Three-index inequalities that P, Q and G leave violated

Example 1: methylhydrazine with its N2–H7 bond stretched to 1.95 Å, in the valence orbitals of 6-31G

Methylhydrazine (CH₆N₂, SMILES CNN, with its heavy atoms numbered from the left), with its N2–H7 bond stretched from 1.02 to 1.95 Å. Its nuclei are fixed at these points, in Å:
C 0.012 0.27 −1.171
N2 0.164 −0.539 0.025
N3 −0.011 0.168 1.24
H4 0.807 1.018 −1.189
H5 −0.957 0.791 −1.228
H6 0.119 −0.373 −2.041
H7 −1.134 −1.994 0.021
H8 −0.808 0.812 1.199
H9 0.827 0.721 1.404
We keep 20 electrons in 18 localized RHF/6-31G valence orbitals, freeze 6 core electrons and leave out everything beyond the span of the intrinsic atomic orbitals (built on a minimal ANO-RCC basis). Filled in Hartree–Fock: 1 = σ(C–N2), 2 = σ(C–H4), 3 = σ(C–H5), 4 = σ(C–H6), 5 = sp(N2), 6 = σ(N2–N3), 7 = σ(N2–H7), 8 = sp(N3), 9 = σ(N3–H8), 10 = σ(N3–H9). Empty: 11 = σ*(C–N2), 12 = σ*(C–H4), 13 = σ*(C–H5), 14 = σ*(C–H6), 15 = σ*(N2–N3), 16 = σ*(N2–H7), 17 = σ*(N3–H8), 18 = σ*(N3–H9).

H is the Hamiltonian in these orbitals, defined by its integrals rounded to doubles, and E₀ is its lowest singlet energy, in this finite basis and not the continuum. Energies are in millihartree, measured from the Hartree–Fock energy, rounded to −149.95025 hartree. Hartree–Fock means the solution that our iterations reach, which need not be the lowest. Bounds are proved, rounding errors included, and other numbers are only computed. The bounds are rounded outwards, and the windows between them come from the printed numbers. A solve can stop short of its optimum, usually by under 0.1 millihartree, so two solves of the same program can differ slightly.

A lower bound L comes from a semidefinite program that writes H − L as a sum of squares, plus terms that vanish at this electron number and spin. The P, Q and G conditions supply the squares O†O in which O is a sum of terms a_p a_q (P), of terms a†_p a†_q (Q), or of terms a†_p a_q and a constant (G). The T2′ condition supplies (C + u)†(C + u) + (C + v)(C + v)†, whose three-body parts cancel. Here C is a sum of cubic terms a†_p a_q a_r, and u and v are sums of single annihilators. The T1 condition supplies C†C + CC† with C a sum of terms a_p a_q a_r. For a singlet, T1 and T2′ each split by the spin of C, into a doublet and a quartet part. The quartet part of T2′ has no u or v, so it is plain T2. The dual program minimizes the energy over one- and two-electron density matrices that give the vanishing terms a zero mean and no allowed square a negative one. No real state need have these relaxed density matrices. A square's mean is a quadratic form in its coefficients, so each condition says that this form's matrix has no negative eigenvalue. To write it, we normal-order the terms with respect to Hartree–Fock, and count distinct products of spin-orbital operators as orthonormal.

An upper bound comes from a trial state, for which we try two or more choices of orbitals and starting point, suggested by a rough solve with the whole T2′ doublet, and keep the most promising. Apart from the bound, we compute the state's second-order perturbation correction, from a random sample of its terms if there are too many to sum.

A selected-CI trial state of about 1 million determinants in localized orbitals gives E₀ ≤ −254.6, and second-order perturbation theory would lower its energy by 0.30. P, Q and G give E₀ ≥ −329.4, so the window between the bounds is 74.8 wide.

We show by hand that no state has the relaxed density matrices of P, Q and G. Any C that is cubic in creators and annihilators has {C†, C} = C†C + CC† ≥ 0, and this anticommutator is at most a two-electron operator. To find short C that violate it, we take the terms that weigh most in the lowest eigenvectors of the T1 and T2 matrices, up to 900 for each spin and symmetry, and run a beam search over sums of up to four of them. Here are a few, picked for both violation and variety, with their coefficients rounded to integers. Spin orbitals are written as an orbital's number and a spin, n is a†a, and means are in thousandths. Everything is real, so ⟨{B†, A}⟩ = ⟨{A†, B}⟩.

Inequality 1 is of type T2, on 4 = σ(C–H6), 14 = σ*(C–H6) and 16 = σ*(N2–H7).
Let C = a†16↓ a14↑ a4↑.
{C†, C} = n16↓ + n4↑ n14↑ − n4↑ n16↓ − n14↑ n16↓
operator | trial state | relaxed
n16↓ | 132.9 | 160.9
n4↑ n14↑ | 1.5 | 0.9
n4↑ n16↓ | 131.2 | 155.6
n14↑ n16↓ | 1.7 | 9.1
At the relaxed density matrices:
⟨{C†, C}⟩ = 160.9 + 0.9 − 155.6 − 9.1 = −2.9
That is negative, where the trial state gives 1.5. Imposing T2′ on this triple of orbitals, with every choice of spins and any u and v, raises the lower bound by 0.03.

Inequality 2 is of type T1, on 3 = σ(C–H5), 5 = sp(N2), 7 = σ(N2–H7) and 13 = σ*(C–H5).
Let A = a13↑ a7↑ a3↑ and B = a13↑ a5↑ a3↑.
{A†, A} = 1 − n3↑ − n7↑ − n13↑ + n3↑ n7↑ + n3↑ n13↑ + n7↑ n13↑
{B†, B} = 1 − n3↑ − n5↑ − n13↑ + n3↑ n5↑ + n3↑ n13↑ + n5↑ n13↑
{A†, B} = −a†7↑ a5↑ + n3↑ a†7↑ a5↑ + n13↑ a†7↑ a5↑
operator | trial state | relaxed
n3↑ | 988.18 | 982.79
n7↑ | 875.43 | 873.98
n13↑ | 12.13 | 17.29
n3↑ n7↑ | 865.09 | 860.09
n3↑ n13↑ | 2.00 | 1.43
n7↑ n13↑ | 10.31 | 11.98
a†7↑ a5↑ | 18.80 | 18.53
n3↑ a†7↑ a5↑ | 18.58 | 18.64
n13↑ a†7↑ a5↑ | 0.28 | 0.82
n5↑ | 990.19 | 974.96
n3↑ n5↑ | 978.52 | 963.70
n5↑ n13↑ | 11.40 | 9.62
At the relaxed density matrices:
⟨{A†, A}⟩ = 1000 − 982.79 − 873.98 − 17.29 + 860.09 + 1.43 + 11.98 = −0.56
⟨{B†, B}⟩ = 1000 − 982.79 − 974.96 − 17.29 + 963.70 + 1.43 + 9.62 = −0.29
⟨{A†, B}⟩ = −18.53 + 18.64 + 0.82 = 0.93
Take C = A − B. Then ⟨{C†, C}⟩ = −0.56 − 0.29 − 2·0.93 = −2.71.
That is negative, where the trial state gives 2.96. Imposing T1 on these triples of orbitals, with every choice of spins, raises the lower bound by 0.02.

Inequality 3 is of type T1, on 4 = σ(C–H6), 7 = σ(N2–H7), 14 = σ*(C–H6) and 16 = σ*(N2–H7).
Let A = a14↑ a4↑ a7↓ and B = a16↑ a4↑ a7↓.
{A†, A} = 1 − n4↑ − n14↑ − n7↓ + n4↑ n14↑ + n4↑ n7↓ + n7↓ n14↑
{B†, B} = 1 − n4↑ − n16↑ − n7↓ + n4↑ n16↑ + n4↑ n7↓ + n7↓ n16↑
{A†, B} = −a†14↑ a16↑ + n4↑ a†14↑ a16↑ + n7↓ a†14↑ a16↑
operator | trial state | relaxed
n4↑ | 988.57 | 983.77
n14↑ | 11.41 | 16.30
n7↓ | 875.43 | 873.98
n4↑ n14↑ | 1.49 | 0.94
n4↑ n7↓ | 865.53 | 861.31
n7↓ n14↑ | 9.85 | 11.20
a†14↑ a16↑ | 3.66 | 6.46
n4↑ a†14↑ a16↑ | 3.65 | 6.26
n7↓ a†14↑ a16↑ | 0.85 | 4.80
n16↑ | 132.87 | 160.94
n4↑ n16↑ | 131.24 | 153.95
n7↓ n16↑ | 15.17 | 39.94
At the relaxed density matrices:
⟨{A†, A}⟩ = 1000 − 983.77 − 16.30 − 873.98 + 0.94 + 861.31 + 11.20 = −0.60
⟨{B†, B}⟩ = 1000 − 983.77 − 160.94 − 873.98 + 153.95 + 861.31 + 39.94 = 36.51
⟨{A†, B}⟩ = −6.46 + 6.26 + 4.80 = 4.60
Take C = 6A − B. Then ⟨{C†, C}⟩ = −36·0.60 + 36.51 − 12·4.60 = −40.29.
That is negative, where the trial state gives 57.55. Imposing T1 on these triples of orbitals, with every choice of spins, raises the lower bound by less than 0.01.

Inequality 4 is of type T2, on 8 = sp(N3), 9 = σ(N3–H8), 16 = σ*(N2–H7) and 17 = σ*(N3–H8).
Let A = a†16↓ a17↑ a9↑ and B = a†16↓ a17↑ a8↑.
{A†, A} = n16↓ + n9↑ n17↑ − n9↑ n16↓ − n16↓ n17↑
{B†, B} = n16↓ + n8↑ n17↑ − n8↑ n16↓ − n16↓ n17↑
{A†, B} = n17↑ a†9↑ a8↑ − n16↓ a†9↑ a8↑
operator | trial state | relaxed
n16↓ | 132.9 | 160.9
n9↑ n17↑ | 2.4 | 2.4
n9↑ n16↓ | 131.1 | 154.0
n16↓ n17↑ | 2.0 | 11.7
n17↑ a†9↑ a8↑ | 1.6 | 1.2
n16↓ a†9↑ a8↑ | −0.2 | −1.2
n8↑ n17↑ | 12.1 | 10.1
n8↑ n16↓ | 129.9 | 154.8
At the relaxed density matrices:
⟨{A†, A}⟩ = 160.9 + 2.4 − 154.0 − 11.7 = −2.4
⟨{B†, B}⟩ = 160.9 + 10.1 − 154.8 − 11.7 = 4.5
⟨{A†, B}⟩ = 1.2 + 1.2 = 2.4
Take C = 2A − B. Then ⟨{C†, C}⟩ = −4·2.4 + 4.5 − 4·2.4 = −14.7.
That is negative, where the trial state gives 14.7. Imposing T2′ on these triples of orbitals, with every choice of spins and any u and v, raises the lower bound by 0.05.

Inequality 5 is of type T2, on 3 = σ(C–H5), 13 = σ*(C–H5) and 16 = σ*(N2–H7).
Let A = a†16↓ a13↓ a3↑ and B = a†16↑ a13↑ a3↑.
{A†, A} = n16↓ + n3↑ n13↓ − n3↑ n16↓ − n13↓ n16↓
{B†, B} = n16↑ + n3↑ n13↑ − n3↑ n16↑ − n13↑ n16↑
{A†, B} = a†16↑ a†13↓ a16↓ a13↑
operator | trial state | relaxed
n16↓ | 132.87 | 160.94
n3↑ n13↓ | 2.97 | 2.31
n3↑ n16↓ | 131.04 | 155.26
n13↓ n16↓ | 1.70 | 8.35
a†16↑ a†13↓ a16↓ a13↑ | 0.20 | 1.13
n16↑ | 132.87 | 160.94
n3↑ n13↑ | 2.00 | 1.43
n3↑ n16↑ | 130.89 | 152.83
n13↑ n16↑ | 1.70 | 8.35
At the relaxed density matrices:
⟨{A†, A}⟩ = 160.94 + 2.31 − 155.26 − 8.35 = −0.36
⟨{B†, B}⟩ = 160.94 + 1.43 − 152.83 − 8.35 = 1.19
⟨{A†, B}⟩ = 1.13
Take C = 2A − B. Then ⟨{C†, C}⟩ = −4·0.36 + 1.19 − 4·1.13 = −4.77.
That is negative, where the trial state gives 13.88. Imposing T2′ on these triples of orbitals, with every choice of spins and any u and v, raises the lower bound by 0.02.

Inequality 6 is of type T1, on 5 = sp(N2), 6 = σ(N2–N3), 9 = σ(N3–H8), 15 = σ*(N2–N3) and 17 = σ*(N3–H8).
Let A = a17↑ a9↑ a6↑, B = a17↑ a9↑ a5↑ and D = a15↑ a9↑ a5↑.
{A†, A} = 1 − n6↑ − n9↑ − n17↑ + n6↑ n9↑ + n6↑ n17↑ + n9↑ n17↑
{B†, B} = 1 − n5↑ − n9↑ − n17↑ + n5↑ n9↑ + n5↑ n17↑ + n9↑ n17↑
{D†, D} = 1 − n5↑ − n9↑ − n15↑ + n5↑ n9↑ + n5↑ n15↑ + n9↑ n15↑
{A†, B} = −a†6↑ a5↑ + n9↑ a†6↑ a5↑ + n17↑ a†6↑ a5↑
{A†, D} = a†6↑ a†17↑ a15↑ a5↑
{B†, D} = −a†17↑ a15↑ + n5↑ a†17↑ a15↑ + n9↑ a†17↑ a15↑
operator | trial state | relaxed
n6↑ | 983.3 | 978.1
n9↑ | 988.3 | 983.8
n17↑ | 13.0 | 17.7
n6↑ n9↑ | 972.0 | 965.2
n6↑ n17↑ | 12.0 | 12.3
n9↑ n17↑ | 2.4 | 2.4
a†6↑ a5↑ | 2.7 | 4.7
n9↑ a†6↑ a5↑ | 2.6 | 4.6
n17↑ a†6↑ a5↑ | 0.4 | 1.1
a†6↑ a†17↑ a15↑ a5↑ | −1.7 | −4.7
n5↑ | 990.2 | 975.0
n5↑ n9↑ | 978.6 | 964.1
n5↑ n17↑ | 12.2 | 10.1
a†17↑ a15↑ | −0.6 | −0.1
n5↑ a†17↑ a15↑ | −0.2 | 1.1
n9↑ a†17↑ a15↑ | −0.4 | 0.2
n15↑ | 19.4 | 26.1
n5↑ n15↑ | 17.7 | 17.3
n9↑ n15↑ | 18.6 | 19.7
At the relaxed density matrices:
⟨{A†, A}⟩ = 1000 − 978.1 − 983.8 − 17.7 + 965.2 + 12.3 + 2.4 = 0.3
⟨{B†, B}⟩ = 1000 − 975.0 − 983.8 − 17.7 + 964.1 + 10.1 + 2.4 = 0.1
⟨{D†, D}⟩ = 1000 − 975.0 − 983.8 − 26.1 + 964.1 + 17.3 + 19.7 = 16.2
⟨{A†, B}⟩ = −4.7 + 4.6 + 1.1 = 1.0
⟨{A†, D}⟩ = −4.7
⟨{B†, D}⟩ = 0.1 + 1.1 + 0.2 = 1.4
Take C = 3A − 2B + D. Then ⟨{C†, C}⟩ = 9·0.3 + 4·0.1 + 16.2 − 12·1.0 − 6·4.7 − 4·1.4 = −26.5.
That is negative, where the trial state gives 26.2. Imposing T1 on these triples of orbitals, with every choice of spins, raises the lower bound by 0.11.

Inequality 7 is of type T1, on 8 = sp(N3), 9 = σ(N3–H8) and 17 = σ*(N3–H8).
Let A = a17↑ a9↑ a8↓, B = a17↑ a9↑ a9↓, D = a9↑ a8↑ a17↓ and F = a17↑ a8↑ a8↓.
{A†, A} = 1 − n9↑ − n17↑ − n8↓ + n9↑ n17↑ + n8↓ n9↑ + n8↓ n17↑
{B†, B} = 1 − n9↑ − n17↑ − n9↓ + n9↑ n17↑ + n9↑ n9↓ + n9↓ n17↑
{D†, D} = 1 − n8↑ − n9↑ − n17↓ + n8↑ n9↑ + n8↑ n17↓ + n9↑ n17↓
{F†, F} = 1 − n8↑ − n17↑ − n8↓ + n8↑ n17↑ + n8↑ n8↓ + n8↓ n17↑
{A†, B} = −a†8↓ a9↓ + n9↑ a†8↓ a9↓ + n17↑ a†8↓ a9↓
{A†, D} = −a†17↑ a†8↓ a17↓ a8↑
{A†, F} = −a†9↑ a8↑ + n17↑ a†9↑ a8↑ + n8↓ a†9↑ a8↑
{B†, D} = −a†17↑ a†9↓ a17↓ a8↑
{B†, F} = a†9↑ a†9↓ a8↓ a8↑
{D†, F} = a†9↑ a†17↓ a8↓ a17↑
operator | trial state | relaxed
n9↑ | 988.3 | 983.8
n17↑ | 13.0 | 17.7
n8↓ | 993.2 | 978.7
n9↑ n17↑ | 2.4 | 2.4
n8↓ n9↑ | 982.0 | 968.3
n8↓ n17↑ | 12.1 | 9.1
a†8↓ a9↓ | 0.6 | 1.4
n9↑ a†8↓ a9↓ | −0.4 | 1.3
n17↑ a†8↓ a9↓ | 1.4 | 0.5
a†17↑ a†8↓ a17↓ a8↑ | 0.0 | −1.0
a†9↑ a8↑ | 0.6 | 1.4
n17↑ a†9↑ a8↑ | 1.6 | 1.2
n8↓ a†9↑ a8↑ | 0.6 | 1.7
n9↓ | 988.3 | 983.8
n9↑ n9↓ | 985.1 | 980.5
n9↓ n17↑ | 3.9 | 3.8
a†17↑ a†9↓ a17↓ a8↑ | −0.2 | −0.7
a†9↑ a†9↓ a8↓ a8↑ | 1.8 | 4.5
n8↑ | 993.2 | 978.7
n17↓ | 13.0 | 17.7
n8↑ n9↑ | 981.6 | 967.7
n8↑ n17↓ | 12.1 | 9.1
n9↑ n17↓ | 3.9 | 3.8
a†9↑ a†17↓ a8↓ a17↑ | −0.2 | −0.7
n8↑ n17↑ | 12.1 | 10.1
n8↑ n8↓ | 987.7 | 962.8
At the relaxed density matrices:
⟨{A†, A}⟩ = 1000 − 983.8 − 17.7 − 978.7 + 2.4 + 968.3 + 9.1 = −0.4
⟨{B†, B}⟩ = 1000 − 983.8 − 17.7 − 983.8 + 2.4 + 980.5 + 3.8 = 1.4
⟨{D†, D}⟩ = 1000 − 978.7 − 983.8 − 17.7 + 967.7 + 9.1 + 3.8 = 0.4
⟨{F†, F}⟩ = 1000 − 978.7 − 17.7 − 978.7 + 10.1 + 962.8 + 9.1 = 6.9
⟨{A†, B}⟩ = −1.4 + 1.3 + 0.5 = 0.4
⟨{A†, D}⟩ = 1.0
⟨{A†, F}⟩ = −1.4 + 1.2 + 1.7 = 1.5
⟨{B†, D}⟩ = 0.7
⟨{B†, F}⟩ = 4.5
⟨{D†, F}⟩ = −0.7
Take C = A + B − D − F. Then ⟨{C†, C}⟩ = −0.4 + 1.4 + 0.4 + 6.9 + 2·0.4 − 2·1.0 − 2·1.5 − 2·0.7 − 2·4.5 − 2·0.7 = −7.7.
That is negative, where the trial state gives 12.6. Imposing T1 on these triples of orbitals, with every choice of spins, raises the lower bound by 0.11.

Now we try longer operators. For each condition below we find the lowest eigenvector of its whole matrix at the relaxed density matrices of P, Q and G. We rank its cubic terms by their squared coefficient times their diagonal element's height above that eigenvalue. We take the highest, with every choice of spins on the same orbitals, and impose the condition on those alone, with any u and v for T2′. The eigenvalues are those of that smaller matrix, in thousandths. A negative eigenvalue is a violation, and any above −0.05 is shown as 0.

T1 doublet:
cubic terms | lowest eigenvalue | fifth | E₀ ≥ | gain
13 | −6.6 | 0 | −329.2 | 0.2
39 | −10.9 | 0 | −328.8 | 0.6
144 | −12.8 | −2.8 | −328.0 | 1.4
455 | −13.9 | −6.7 | −325.2 | 4.2
1938 (all) | −14.6 | −12.4 | −293.4 | 36.0

T1 quartet:
cubic terms | lowest eigenvalue | fifth | E₀ ≥ | gain
10 | −1.7 | 0 | −329.4 | 0.0
30 | −3.9 | 0 | −329.2 | 0.2
100 | −5.9 | −0.1 | −329.0 | 0.4
300 | −7.0 | −3.2 | −327.0 | 2.4
816 (all) | −7.3 | −5.8 | −317.8 | 11.6

T2 quartet:
cubic terms | lowest eigenvalue | fifth | E₀ ≥ | gain
10 | 0 | 0 | −329.4 | 0.0
30 | −1.9 | 0 | −329.4 | 0.0
100 | −5.9 | −0.9 | −328.9 | 0.5
300 | −9.1 | −3.6 | −326.0 | 3.4
1000 | −11.3 | −7.9 | −312.7 | 16.7
2754 (all) | −12.0 | −11.3 | −293.0 | 36.4

T2′ doublet:
cubic terms | lowest eigenvalue | fifth | E₀ ≥ | gain
15 | 0 | 0 | −329.4 | 0.0
52 | −9.0 | 0 | −328.3 | 1.1
170 | −21.8 | −2.2 | −323.2 | 6.2
464 | −30.8 | −9.4 | −310.9 | 18.5
1463 | −37.6 | −20.2 | −289.8 | 39.6
5832 (all) | −40.9 | −34.7 | −257.2 | 72.2

Example 2: diaminocarbene with its N1–C and C–N3 bonds stretched to 1.55 Å, in the valence orbitals of 6-31G

The definitions and methods carry over from above, with every symbol now referring to this example.

Diaminocarbene (CH₄N₂, SMILES N[C]N, with its heavy atoms numbered from the left), with its N1–C and C–N3 bonds stretched from 1.33 to 1.55 Å. Its nuclei are fixed at these points, in Å:
N1 0 −1.293 0.166
C 0 0 −0.688
N3 0 1.293 0.166
H4 0 −1.299 1.19
H5 0 −2.188 −0.288
H6 0 1.299 1.19
H7 0 2.188 −0.288
We keep 18 electrons in 16 localized RHF/6-31G valence orbitals, freeze 6 core electrons and leave out everything beyond the span of the intrinsic atomic orbitals (built on a minimal ANO-RCC basis). Filled in Hartree–Fock: 1 = p(N1), 2 = σ(N1–C), 3 = σ(N1–H4), 4 = σ(N1–H5), 5 = sp(C), 6 = σ(C–N3), 7 = p(N3), 8 = σ(N3–H6), 9 = σ(N3–H7). Empty: 10 = σ*(N1–C), 11 = σ*(N1–H4), 12 = σ*(N1–H5), 13 = p(C), 14 = σ*(C–N3), 15 = σ*(N3–H6), 16 = σ*(N3–H7).

Energies are in millihartree, measured from the Hartree–Fock energy, rounded to −148.93109 hartree.

A selected-CI trial state of about 500,000 determinants in localized orbitals gives E₀ ≤ −194.4, and second-order perturbation theory would lower its energy by 0.08. P, Q and G give E₀ ≥ −255.4, so the window between the bounds is 61.0 wide.

Inequality 1 is of type T2, on 9 = σ(N3–H7), 13 = p(C) and 16 = σ*(N3–H7).
Let C = a†13↓ a16↑ a9↑.
{C†, C} = n13↓ + n9↑ n16↑ − n9↑ n13↓ − n13↓ n16↑
operator | trial state | relaxed
n13↓ | 41.0 | 71.0
n9↑ n16↑ | 1.5 | 2.3
n9↑ n13↓ | 40.0 | 64.3
n13↓ n16↑ | 1.0 | 11.0
At the relaxed density matrices:
⟨{C†, C}⟩ = 71.0 + 2.3 − 64.3 − 11.0 = −2.0
That is negative, where the trial state gives 1.5. Imposing T2′ on this triple of orbitals, with every choice of spins and any u and v, raises the lower bound by 0.04.

Inequality 2 is of type T1, on 5 = sp(C), 10 = σ*(N1–C), 13 = p(C) and 14 = σ*(C–N3).
Let A = a14↑ a13↑ a5↓ and B = a13↑ a10↑ a5↓.
{A†, A} = 1 − n13↑ − n14↑ − n5↓ + n13↑ n14↑ + n5↓ n13↑ + n5↓ n14↑
{B†, B} = 1 − n10↑ − n13↑ − n5↓ + n10↑ n13↑ + n5↓ n10↑ + n5↓ n13↑
{A†, B} = a†14↑ a10↑ − n13↑ a†14↑ a10↑ − n5↓ a†14↑ a10↑
operator | trial state | relaxed
n13↑ | 41.0 | 71.0
n14↑ | 20.8 | 26.9
n5↓ | 982.5 | 967.1
n13↑ n14↑ | 3.3 | 6.6
n5↓ n13↑ | 29.9 | 44.9
n5↓ n14↑ | 18.5 | 15.6
a†14↑ a10↑ | −1.4 | −0.8
n13↑ a†14↑ a10↑ | −0.3 | 0.0
n5↓ a†14↑ a10↑ | −2.8 | −6.2
n10↑ | 20.8 | 26.9
n10↑ n13↑ | 3.3 | 6.6
n5↓ n10↑ | 18.5 | 15.7
At the relaxed density matrices:
⟨{A†, A}⟩ = 1000 − 71.0 − 26.9 − 967.1 + 6.6 + 44.9 + 15.6 = 2.1
⟨{B†, B}⟩ = 1000 − 26.9 − 71.0 − 967.1 + 6.6 + 15.7 + 44.9 = 2.2
⟨{A†, B}⟩ = −0.8 + 0.0 + 6.2 = 5.4
Take C = A − B. Then ⟨{C†, C}⟩ = 2.1 + 2.2 − 2·5.4 = −6.5.
That is negative, where the trial state gives 11.4. Imposing T1 on these triples of orbitals, with every choice of spins, raises the lower bound by 0.11.

Inequality 3 is of type T1, on 5 = sp(C), 10 = σ*(N1–C), 13 = p(C) and 14 = σ*(C–N3).
Let A = a14↑ a13↑ a5↑ and B = a13↑ a10↑ a5↑.
{A†, A} = 1 − n5↑ − n13↑ − n14↑ + n5↑ n13↑ + n5↑ n14↑ + n13↑ n14↑
{B†, B} = 1 − n5↑ − n10↑ − n13↑ + n5↑ n10↑ + n5↑ n13↑ + n10↑ n13↑
{A†, B} = a†14↑ a10↑ − n5↑ a†14↑ a10↑ − n13↑ a†14↑ a10↑
operator | trial state | relaxed
n5↑ | 982.5 | 967.1
n13↑ | 41.0 | 71.0
n14↑ | 20.8 | 26.9
n5↑ n13↑ | 29.8 | 46.2
n5↑ n14↑ | 17.4 | 14.5
n13↑ n14↑ | 3.3 | 6.6
a†14↑ a10↑ | −1.4 | −0.8
n5↑ a†14↑ a10↑ | −2.8 | −5.8
n13↑ a†14↑ a10↑ | −0.3 | 0.0
n10↑ | 20.8 | 26.9
n5↑ n10↑ | 17.4 | 14.5
n10↑ n13↑ | 3.3 | 6.6
At the relaxed density matrices:
⟨{A†, A}⟩ = 1000 − 967.1 − 71.0 − 26.9 + 46.2 + 14.5 + 6.6 = 2.3
⟨{B†, B}⟩ = 1000 − 967.1 − 26.9 − 71.0 + 14.5 + 46.2 + 6.6 = 2.3
⟨{A†, B}⟩ = −0.8 + 5.8 + 0.0 = 5.0
Take C = A − B. Then ⟨{C†, C}⟩ = 2.3 + 2.3 − 2·5.0 = −5.4.
That is negative, where the trial state gives 9.0. Imposing T1 on these triples of orbitals, with every choice of spins, raises the lower bound by 0.11.

Inequality 4 is of type T2, on 3 = σ(N1–H4), 4 = σ(N1–H5), 10 = σ*(N1–C) and 12 = σ*(N1–H5).
Let A = a†10↑ a12↑ a4↑ and B = a†10↑ a12↑ a3↑.
{A†, A} = n10↑ − n4↑ n10↑ + n4↑ n12↑ − n10↑ n12↑
{B†, B} = n10↑ − n3↑ n10↑ + n3↑ n12↑ − n10↑ n12↑
{A†, B} = −n10↑ a†4↑ a3↑ + n12↑ a†4↑ a3↑
operator | trial state | relaxed
n10↑ | 20.83 | 26.94
n4↑ n10↑ | 19.88 | 21.04
n4↑ n12↑ | 1.48 | 2.31
n10↑ n12↑ | 0.44 | 8.81
n10↑ a†4↑ a3↑ | −0.16 | −1.63
n12↑ a†4↑ a3↑ | 1.01 | 1.65
n3↑ n10↑ | 19.75 | 20.42
n3↑ n12↑ | 10.04 | 10.59
At the relaxed density matrices:
⟨{A†, A}⟩ = 26.94 − 21.04 + 2.31 − 8.81 = −0.60
⟨{B†, B}⟩ = 26.94 − 20.42 + 10.59 − 8.81 = 8.30
⟨{A†, B}⟩ = 1.63 + 1.65 = 3.28
Take C = 2A − B. Then ⟨{C†, C}⟩ = −4·0.60 + 8.30 − 4·3.28 = −7.22.
That is negative, where the trial state gives 13.96. Imposing T2′ on these triples of orbitals, with every choice of spins and any u and v, raises the lower bound by 0.22.

Inequality 5 is of type T1, on 7 = p(N3), 9 = σ(N3–H7), 13 = p(C) and 16 = σ*(N3–H7).
Let A = a16↑ a9↑ a7↓, B = a16↑ a7↑ a9↓ and D = a16↑ a13↑ a16↓.
{A†, A} = 1 − n9↑ − n16↑ − n7↓ + n9↑ n16↑ + n7↓ n9↑ + n7↓ n16↑
{B†, B} = 1 − n7↑ − n16↑ − n9↓ + n7↑ n16↑ + n7↑ n9↓ + n9↓ n16↑
{D†, D} = 1 − n13↑ − n16↑ − n16↓ + n13↑ n16↑ + n13↑ n16↓ + n16↑ n16↓
{A†, B} = a†9↑ a†7↓ a9↓ a7↑
{A†, D} = a†9↑ a†7↓ a16↓ a13↑
{B†, D} = a†7↑ a†9↓ a16↓ a13↑
operator | trial state | relaxed
n9↑ | 989.43 | 985.91
n16↑ | 10.73 | 15.80
n7↓ | 983.68 | 971.64
n9↑ n16↑ | 1.48 | 2.31
n7↓ n9↑ | 973.88 | 962.14
n7↓ n16↑ | 9.91 | 7.24
a†9↑ a†7↓ a9↓ a7↑ | 0.43 | −0.73
a†9↑ a†7↓ a16↓ a13↑ | 10.80 | 25.09
n7↑ | 983.68 | 971.64
n9↓ | 989.43 | 985.91
n7↑ n16↑ | 10.08 | 7.69
n7↑ n9↓ | 973.88 | 962.14
n9↓ n16↑ | 2.90 | 2.92
a†7↑ a†9↓ a16↓ a13↑ | 18.95 | 25.32
n13↑ | 41.02 | 71.01
n16↓ | 10.73 | 15.80
n13↑ n16↑ | 0.55 | 8.51
n13↑ n16↓ | 1.02 | 11.02
n16↑ n16↓ | 8.04 | 14.09
At the relaxed density matrices:
⟨{A†, A}⟩ = 1000 − 985.91 − 15.80 − 971.64 + 2.31 + 962.14 + 7.24 = −1.66
⟨{B†, B}⟩ = 1000 − 971.64 − 15.80 − 985.91 + 7.69 + 962.14 + 2.92 = −0.60
⟨{D†, D}⟩ = 1000 − 71.01 − 15.80 − 15.80 + 8.51 + 11.02 + 14.09 = 931.01
⟨{A†, B}⟩ = −0.73
⟨{A†, D}⟩ = 25.09
⟨{B†, D}⟩ = 25.32
Take C = 15A + 10B − D. Then ⟨{C†, C}⟩ = −225·1.66 − 100·0.60 + 931.01 − 300·0.73 − 30·25.09 − 20·25.32 = −980.59.
That is negative, where the trial state gives 996.88. Imposing T1 on these triples of orbitals, with every choice of spins, raises the lower bound by 0.23.

Inequality 6 is of type T2, on 1 = p(N1), 2 = σ(N1–C), 4 = σ(N1–H5), 10 = σ*(N1–C), 12 = σ*(N1–H5) and 13 = p(C).
Let A = a†13↓ a12↑ a4↑, B = a†13↓ a12↑ a2↑ and D = a†1↓ a12↑ a10↑.
{A†, A} = n13↓ + n4↑ n12↑ − n4↑ n13↓ − n12↑ n13↓
{B†, B} = n13↓ + n2↑ n12↑ − n2↑ n13↓ − n12↑ n13↓
{D†, D} = n1↓ + n10↑ n12↑ − n1↓ n10↑ − n1↓ n12↑
{A†, B} = n12↑ a†4↑ a2↑ − n13↓ a†4↑ a2↑
{A†, D} = −a†4↑ a†1↓ a13↓ a10↑
{B†, D} = −a†2↑ a†1↓ a13↓ a10↑
operator | trial state | relaxed
n13↓ | 41.02 | 71.01
n4↑ n12↑ | 1.48 | 2.31
n4↑ n13↓ | 40.03 | 64.35
n12↑ n13↓ | 1.02 | 11.02
n12↑ a†4↑ a2↑ | 1.07 | 1.87
n13↓ a†4↑ a2↑ | 0.54 | 1.13
a†4↑ a†1↓ a13↓ a10↑ | −6.54 | −14.49
n2↑ n12↑ | 9.90 | 9.02
n2↑ n13↓ | 36.95 | 62.94
a†2↑ a†1↓ a13↓ a10↑ | 53.14 | 65.46
n1↓ | 983.68 | 971.64
n10↑ n12↑ | 0.44 | 8.81
n1↓ n10↑ | 16.52 | 17.12
n1↓ n12↑ | 9.91 | 7.24
At the relaxed density matrices:
⟨{A†, A}⟩ = 71.01 + 2.31 − 64.35 − 11.02 = −2.05
⟨{B†, B}⟩ = 71.01 + 9.02 − 62.94 − 11.02 = 6.07
⟨{D†, D}⟩ = 971.64 + 8.81 − 17.12 − 7.24 = 956.09
⟨{A†, B}⟩ = 1.87 − 1.13 = 0.74
⟨{A†, D}⟩ = 14.49
⟨{B†, D}⟩ = −65.46
Take C = 20A − 8B − D. Then ⟨{C†, C}⟩ = −400·2.05 + 64·6.07 + 956.09 − 320·0.74 − 40·14.49 − 16·65.46 = −1339.19.
That is negative, where the trial state gives 1085.05. Imposing T2′ on these triples of orbitals, with every choice of spins and any u and v, raises the lower bound by 0.08.

Now we try longer operators.

T1 doublet:
cubic terms | lowest eigenvalue | fifth | E₀ ≥ | gain
12 | −9.7 | 0 | −255.1 | 0.3
37 | −12.3 | 0 | −254.8 | 0.6
135 | −14.8 | −3.5 | −252.7 | 2.7
402 | −16.0 | −8.9 | −244.6 | 10.8
1360 (all) | −16.2 | −12.7 | −226.8 | 28.6

T1 quartet:
cubic terms | lowest eigenvalue | fifth | E₀ ≥ | gain
10 | −7.8 | 0 | −254.8 | 0.6
30 | −10.3 | 0 | −254.3 | 1.1
100 | −11.3 | −2.3 | −252.8 | 2.6
560 (all) | −11.4 | −5.9 | −246.9 | 8.5

T2 quartet:
cubic terms | lowest eigenvalue | fifth | E₀ ≥ | gain
10 | −3.2 | 0 | −255.3 | 0.1
30 | −7.5 | 0 | −255.0 | 0.4
100 | −11.6 | −2.4 | −253.6 | 1.8
300 | −13.4 | −6.3 | −249.8 | 5.6
1920 (all) | −13.7 | −11.3 | −224.2 | 31.2

T2′ doublet:
cubic terms | lowest eigenvalue | fifth | E₀ ≥ | gain
12 | 0 | 0 | −255.4 | 0.0
44 | −13.3 | 0 | −254.3 | 1.1
154 | −26.8 | −6.7 | −247.8 | 7.6
441 | −33.4 | −15.5 | −232.5 | 22.9
1420 | −37.8 | −24.6 | −205.9 | 49.5
4096 (all) | −38.5 | −31.6 | −196.7 | 58.7